Vibrational levels v = 0 to 7 of ⁶Li⁶⁵Cu

The ¹Σ⁺ state of ⁶Li⁶⁵Cu, not rotating, is modelled in cm⁻¹ on the whole line by

H = −2.822 d²/dx² + V, V = 14310y² + 300y⁴ + 1200y⁵ + 1700y⁶, y = 1 − e⁻ˣ < 1.

Here x = 0.96(r − 2.315) for a bond length r in Å, and the reduced mass 5.5051 u gives the kinetic coefficient K = 2.822. V was fitted to CCSD(T)/def2-TZVPP energies from 1.89 to 2.99 Å (rms error 0.6 cm⁻¹ about its unrounded minimum) and made to keep a single well outside that range; the rounded numbers define H.

Enclose the eigenvalues E₀ < … < E₇. Could a single Morse curve have these 8 levels? All claims are about this model, not about experiment.

Bounds, including derived ones and any figure marked "at least", are rounded outwards (lower ones down, upper ones up). Unless stated otherwise, widths and differences come from the printed numbers.

A lower bound on E₇ from a trial function needs one on E₈ first. The Morse curve M = 14400(y + 0.0007)² − 9 lies under V, since V − M ≈ 8.993 − 20.16y − 90y² + 300y⁴ + 1200y⁵ + 1700y⁶ is never negative for y ≤ 1 (Sturm's theorem). Its levels, 403.4536(v + ½) − 2.822(v + ½)² − 9, are lower bounds by the min–max principle: E₀ ≥ 192.0, E₁ ≥ 589.8, E₂ ≥ 981.9, E₃ ≥ 1368.5, E₄ ≥ 1749.3, E₅ ≥ 2124.6, E₆ ≥ 2494.2, E₇ ≥ 2858.1 and E₈ ≥ 3216.4.

As trial functions take φ_v = exp(−(71.05 − v)x − 71.5e⁻ˣ) L_v^(142.1 − 2v)(143e⁻ˣ), with L a Laguerre polynomial. They are the eigenfunctions of a Morse curve close to 14427(y + 0.000699)², and their mean energies ε and variances σ² are rational. Kato's inequalities, ε − σ²/(β − ε) ≤ E_v ≤ ε + σ²/(ε − α) for E_(v−1) ≤ α < ε < β ≤ E_(v+1), pass each level's best bound so far to its neighbour. Going down, the first step is 2868.12144 − 61.0788/(3216.4 − 2868.12144) for E₇. Going up from E₀ ≤ 200.3085, the first step is 596.82169 + 10.075/396.51319 for E₁.

v | ε | σ² | lower | upper
0 | 200.30847 | 3.647 | 200.2992 | 200.3085
1 | 596.82169 | 10.075 | 596.7959 | 596.8471
2 | 988.03268 | 15.153 | 987.9934 | 988.0715
3 | 1374.04815 | 16.845 | 1374.0039 | 1374.0918
4 | 1754.96995 | 15.568 | 1754.9285 | 1755.0109
5 | 2130.89523 | 15.471 | 2130.8535 | 2130.9364
6 | 2501.91644 | 25.624 | 2501.8464 | 2501.9856
7 | 2868.12144 | 61.0788 | 2867.9460 | 2868.2883

Lehmann's method uses all functions at once: if (H − λ)(H − 3216.4) is negative on a j-dimensional space, at least j levels lie between λ and 3216.4, and as at most 8 lie below that, E_(8−j) > λ. Take exp(−(64.05 + k)x − 71.5e⁻ˣ) for k = 0, …, N − 1, which span φ₀ to φ₇ at N = 8. With Ritz values from above, the widths for some of the levels, in parts per million of the fundamental (396.5 cm⁻¹), are as follows. The first row is the table above, and the others are taken before rounding. Only the first row's time includes optimizing the exponents.

functions | E₀ | E₁ | E₃ | E₅ | E₆ | E₇ | time
one each | 23 | 130 | 220 | 210 | 350 | 860 | 800 ms
N = 8 | <0.001 | <0.001 | 0.0043 | 23 | 69 | 380 | 8 ms
N = 12 | <0.001 | <0.001 | <0.001 | 0.037 | 0.28 | 39 | 10 ms
N = 16 | <0.001 | <0.001 | <0.001 | <0.001 | <0.001 | 0.0028 | 20 ms

For v = 3 and 4, ε is provably below E_v (by up to 0.0036), so the mean alone would have been a false upper bound. The best of these enclosures for ⁶Li⁶⁵Cu, rounded outwards, are:

v | E_v | E_v − 2E_(v−1) + E_(v−2)
0 | [200.30019, 200.30020] | –
1 | [596.81325, 596.81326] | –
2 | [988.02796, 988.02797] | [−5.29837, −5.29833]
3 | [1374.04878, 1374.04879] | [−5.19391, −5.19387]
4 | [1754.97352, 1754.97353] | [−5.09610, −5.09606]
5 | [2130.89339, 2130.89340] | [−5.00489, −5.00485]
6 | [2501.89308, 2501.89309] | [−4.92020, −4.92016]
7 | [2868.05093, 2868.05094] | [−4.84186, −4.84182]

A Morse spectrum has equal second differences, so these levels are not one. Extrapolating it from the lowest three gives 21E₂ − 35E₁ + 15E₀ for v = 7. That lies in [2864.62591, 2864.62662], and is too low by at least 3.4 cm⁻¹.

Gaps and ratios use the printed bounds unless stated. Intermediate decimals and uncertified values are each rounded from full precision.